The scattering length of the Gaussian shell of radius 2 in the s wave, bounded by its Born series

In the continuum in three dimensions, H = −∇² + g v(r) (ħ = 1, mass ½), with v(r) = e^(−(r − 2)²). At zero energy and ℓ = 0 the radial function R approaches 1 − a/r. How tightly do N Born terms confine a at g = 4 and g = −0.3, and what changes with ℓ = 1?

Bounds are rounded outwards (lower ones down, upper ones up), as is the limit on the eigenvalues x, but coefficients in formulas go to the nearest. Percentages, except shares of μ, come from the printed numbers.

In the Born series a = m₀g − m₁g² + m₂g³ − …, each order inserts v and the zero-energy Green function 1/max(r, s) once more. Piecewise Taylor polynomials enclose these nested integrals in 0.3 s:

m₀ = ∫ r² v dr ≈ 7.975703
m₁ ≈ 23.57200, m₂ ≈ 70.81072, m₃ ≈ 212.9536, m₄ ≈ 640.4854, m₅ ≈ 1926.357, m₆ ≈ 5793.814

These are moments of a positive measure μ on the eigenvalues x of the Birman–Schwinger kernel K = √v (−∇²)⁻¹ √v, and a = ∫ g dμ/(1 + gx). Here Tr K ≈ 3.5458 and Tr K² ≈ 9.1227, which exceeds each x², so 0 < x < 1/0.33. For g > −0.33, Jensen's inequality for dμ shows that 7.97570g/(1 + 2.95548g) is below a for repulsion and above it for attraction. For x dμ it gives a ≤ 7.97570g − 23.5720g²/(1 + 3.00402g). For (1 − 0.33x)dμ, whose mean is (m₁ − 0.33m₂)/(m₀ − 0.33m₁) ≈ 1.03818, it gives a ≥ 0.299578g/(1 + 1.03818g) + 7.67613g/(1 + 100g/33). With m₀m₂ − m₁² ≈ 9.1261, m₀m₃ − m₁m₂ ≈ 29.304 and m₁m₃ − m₂² ≈ 5.5829, the two-point Gauss rule sharpens the first formula to (7.97570g + 2.03805g²)/(1 + 3.21101g + 0.611755g²). Decimals are shown rounded, while these formulas, the Born sums and the bounds use unrounded ones. The tables use such rules for N moments, fixing nodes at the ends of the range as needed (Radau, Lobatto), and gaps are relative to a as found by direct integration.

At g = 4 the series diverges, its radius being below m₀/m₁ ≈ 0.3384:
N | Born sum | lower | upper | gap
1 | 31.90 | 2.43 | 32.0 | 1080%
2 | −345.2 | 2.48 | 3.16 | 25%
3 | 4187 | 2.57 | 2.93 | 13%
4 | −50330 | 2.729 | 2.90 | 6.2%
5 | 605500 | 2.731 | 2.7443 | 0.49%
6 | −7285000 | 2.74138 | 2.7440 | 0.096%
7 | 8.764×10⁷ | 2.74139 | 2.741572 | 0.0066%
Direct integration (uncertified) gives 2.741552, so the upper bound has 93% of the slack at N = 4.

At g = −0.3 the sector has no bound state, since 0.3 < 0.33:
N | Born sum | lower | upper | gap
1 | −2.393 | −26.4 | −2.3 | 100%
2 | −4.514 | −25.8 | −21.1 | 20%
3 | −6.426 | −25.5 | −23.86 | 6.8%
4 | −8.151 | −24.87 | −24.0780 | 3.3%
5 | −9.707 | −24.105 | −24.080493 | 0.10%
6 | −11.11 | −24.08105 | −24.08054505 | 0.0021%
Direct integration (uncertified) gives −24.08054541, so the four-term sum misses by 66% and the Gauss rule by 0.011%.

With ℓ = 1, R approaches r − a/r²:
m₀ = ∫ r⁴ v dr/3 ≈ 16.98597
m₁ ≈ 11.46335, m₂ ≈ 8.643425, m₃ ≈ 6.631616
Now Tr K ≈ 1.1819 and Tr K² ≈ 0.62934, so 0 < x < 1/1.26. For g > −1.26, 3.54961g/(1 + 0.225256g) + 13.4364g/(1 + 50g/63) ≤ a ≤ 16.9860g − 11.4634g²/(1 + 0.754005g). At g = 4 that is 20.34 ≤ a ≤ 22.3, around the integrated 21.130, a gap of 9.3% instead of 13%. The Gauss rule (16.9860g + 3.48684g²)/(1 + 0.880149g + 0.0851309g²) gives a ≥ 21.033. Numerically, the largest x is 1/1.298 instead of 1/0.3325, and its share of μ 85% instead of 98%.